The second gap of the optical lattice 4 cos 2x

An atom on the infinite line has H = −d²/dx² + V with V = 4 cos 2x, of period π, in recoil units. Bound the gap between bands 2 and 3.

Bounds are rounded outwards (lower ones down, upper ones up). Percentages, and bounds on the gap for this V, come from the printed numbers.

V is even, so by Floquet theory gap n lies between the levels aₙ and bₙ that grow out of cos nx and sin nx. Here they are a₂ and b₂, of period π. Adding the amplitudes gives V ≥ v = −4.

a₂ is the second level among 1, cos 2x, cos 4x, …, where
V × 1 = 4 cos 2x
V cos 2x = 2 + 2 cos 4x
V cos 4x = 2 cos 2x + 2 cos 6x
Twice the mean of f(H − E)g, for f and g up to cos 4x, is the matrix

  [−2E, 4, 0]
  [4, 4 − E, 2]
  [0, 2, 16 − E]

At E = 5.177 its pivots in Gaussian elimination (exact in sign) are −10.4, 0.368 and −0.0378. As two are negative, min–max gives a₂ < 5.177. On the omitted waves H − E ≥ q² + v − E, where q ≥ 6 is the wave number. So the Schur complement is at least the matrix minus Σ uuᵀ/(q² + v − E), with u each wave's column of couplings. For the lower bound take E = 5.172:

omitted | u | denominator
cos 6x | (0, 0, 2) | 36 − 4 − 5.172 = 26.828

The entries that change are
(3, 3): 10.828 − 4/26.828 ≈ 10.6789

The pivots become −10.3, 0.375 and 0.00627. As only one is negative, a₂ ≥ 5.172.

b₂ is the lowest level among sin 2x, sin 4x, sin 6x, …, where
V sin 2x = 2 sin 4x
V sin 4x = 2 sin 2x + 2 sin 6x
V sin 6x = 2 sin 4x + 2 sin 8x
Up to sin 6x the matrix is

  [4 − E, 2, 0]
  [2, 16 − E, 2]
  [0, 2, 36 − E]

At E = 3.673 its pivots are 0.327, 0.0946 and −9.96. As one is negative, b₂ < 3.673. For the lower bound take E = 3.672:

omitted | u | denominator
sin 8x | (0, 0, 2) | 64 − 4 − 3.672 = 56.328

The entries that change are
(3, 3): 32.328 − 4/56.328 ≈ 32.2570

The pivots become 0.328, 0.133 and 2.15. As none is negative, b₂ ≥ 3.672.

So 1.499 ≤ a₂ − b₂ ≤ 1.505. With other numbers of waves in each sector:

waves | b₂ | a₂ | uncertainty/gap | time
2 | [3.6717, 3.6755] | [5.02, 5.47] | 30% | 2 ms
3 | [3.6722322, 3.6722394] | [5.1721, 5.1761] | 0.27% | 2 ms
4 | [3.67223270, 3.67223272] | [5.1726645, 5.1726727] | 0.00055% | 2 ms

The gap therefore lies in [1.50043178, 1.50044000]. Against a₂ ≈ 5.172665 (from a more precise calculation), the upper bound from three waves, 5.176035, is 0.003370 too high and the lower one, 5.172164, is 0.000501 too low. Aronszajn's projection of V − v on the same waves leaves it 0.000229 too low.

Perturbatively, a₂ − b₂ is about twice the amplitude for scattering from wave number −2 to 2. Keeping only forward steps:
−2 → 0 → 2: 2×2/4 ≈ 1.00
Twice that is about 2.00, which is 1.33 times the true value.

Changing one amplitude:

amplitude of cos 2x | a₂ − b₂
1 | [0.121, 0.122]
2 | [0.454, 0.455]
4 | [1.50, 1.51]
8 | [4.08, 4.09]